Quantum free energy of a well with a radial quartic term at T = 1

With ħ and Boltzmann's constant 1, H = (p_x² + p_y²)/2 + V on the whole plane, and V = −2x² + 2y² + (1/4)(x² + y²)². Bound F = −T ln Z, where Z = tr e^(−H/T).

Bounds are rounded outwards (lower ones down, upper ones up), and the gaps between them come from the printed numbers, unless stated otherwise.

Expanded, V = (1/4)x⁴ + (1/2)x²y² + (1/4)y⁴ − 2x² + 2y².

Take a Gaussian state centred at (26/15, 0) with covariances [4/15, 0; 0, 1/5] in position and [7/5, 0; 0, 8/5] in momentum. By Wick, ⟨x⁴⟩ ≈ 14.0471, ⟨x²y²⟩ ≈ 0.6542, ⟨y⁴⟩ ≈ 0.1200, ⟨x²⟩ ≈ 3.2711 and ⟨y²⟩ ≈ 0.2000, so ⟨H⟩ ≈ 1.5000 + 3.5118 + 0.3271 + 0.0300 − 6.5422 + 0.4000 ≈ −0.7733. The covariances' product has eigenvalues (n + ½)² = 8/25, 28/75, and those Bose occupations give the entropy S = Σ[(n + 1)ln(n + 1) − n ln n] ≈ 0.6076. Any state has ⟨H⟩ − TS ≥ F (Gibbs–Bogoliubov), so F ≤ −1.3809.

Oscillator states |n,m⟩ of frequencies 5/2 and 11/4 about (7/4, 0) have ⟨H⟩ ≈ 0.06n² + 0.07273nm + 0.04959m² + 2.384n + 2.745m − 1.234, whose lowest values are −1.234, 1.210, 1.561, 3.774, 4.077, 4.454. By Peierls's inequality their Boltzmann factors sum to at most Z, so all those with n, m ≤ 17 together give F ≤ −1.3861.

From below, V = (1/8)x² + (33/8)y² − 289/64 + P with P = (1/4)(x² + y² − 17/4)² ≥ 0. Dropping P lowers every level, and leaves a harmonic well with floor −289/64 and ω² = 1/4, 33/4. The floor plus Σ T ln(2 sinh(ω/2T)), about −4.5156 − 0.6828 + 1.3779, gives F ≥ −3.8205.

Golden–Thompson, tr e^(A+B) ≤ tr e^A e^B, puts F above its classical value: Z ≤ (T/2π) ∫e^(−V/T). The first factor is 0.15915, and interval arithmetic puts the integral at most 93.81, so F ≥ −2.7034.

Jensen's inequality for paths about their centroid (Feynman–Hibbs) smears V with variance 1/(12T) = 1/12 into (1/4)x⁴ + (1/2)x²y² + (1/4)y⁴ − (11/6)x² + (13/6)y² + 1/72. The same formula then bounds Z from below, with an integral of at least 51.834, so F ≤ −2.1101.

Another split, picked for its gap in a larger basis, is V = 2x² + 6y² − 16 + P with P = (1/4)(x² + y² − 8)². Now keep P, and let Π project on the harmonic well's states of few quanta. The levels of ΠHΠ bound F from above. Replacing P by the smaller PΠ(ΠPΠ)⁻¹ΠP (Bazley–Fox) bounds it from below, and changes only finitely many harmonic levels, so the rest sum exactly. Gaps are relative to the estimated mean energy above V's minimum, Δ ≈ 3.20.
quanta | states | F ≥ | F ≤ | gap/Δ | time
1 | 3 | −9.709 | 0.599 | 322% | <0.01 s
2 | 6 | −7.814 | −0.147 | 240% | <0.01 s
4 | 15 | −4.371 | −1.296 | 96% | <0.01 s
6 | 28 | −2.433 | −1.939 | 15% | <0.01 s
8 | 45 | −2.159 | −2.129 | 0.94% | <0.01 s
12 | 91 | −2.14808 | −2.14709 | 0.031% | 0.03 s
16 | 153 | −2.147863 | −2.147835 | 0.00088% | 0.07 s
22 | 276 | −2.1478578 | −2.1478575 | 9.4×10⁻⁶% | 0.2 s
With 91 states the first levels lie in [−1.2753, −1.2751], [−1.2601, −1.2593], [0.7292, 0.7299], [1.147, 1.156], [1.489, 1.491], [1.5243, 1.5247]. With the first split, 45 states would leave an unrounded gap of 13% of Δ. That split's harmonic bound beats the first row's lower bound.

These are the bounds on F over a range of temperatures, with each simple method's parameters chosen anew.
T | harmonic: F ≥ | classical: F ≥ | 276 states | Gaussian: F ≤ | Peierls: F ≤ | Hibbs: F ≤
2 | −6.204 | −4.310 | [−4.034, −4.033] | −2.857 | −3.338 | −4.027
1 | −3.821 | −2.704 | [−2.148, −2.147] | −1.380 | −1.386 | −2.110
1/2 | −2.994 | −2.633 | [−1.623, −1.622] | −1.243 | −1.245 | −1.409
1/4 | −2.698 | −2.965 | [−1.442, −1.441] | −1.237 | −1.240 | −0.576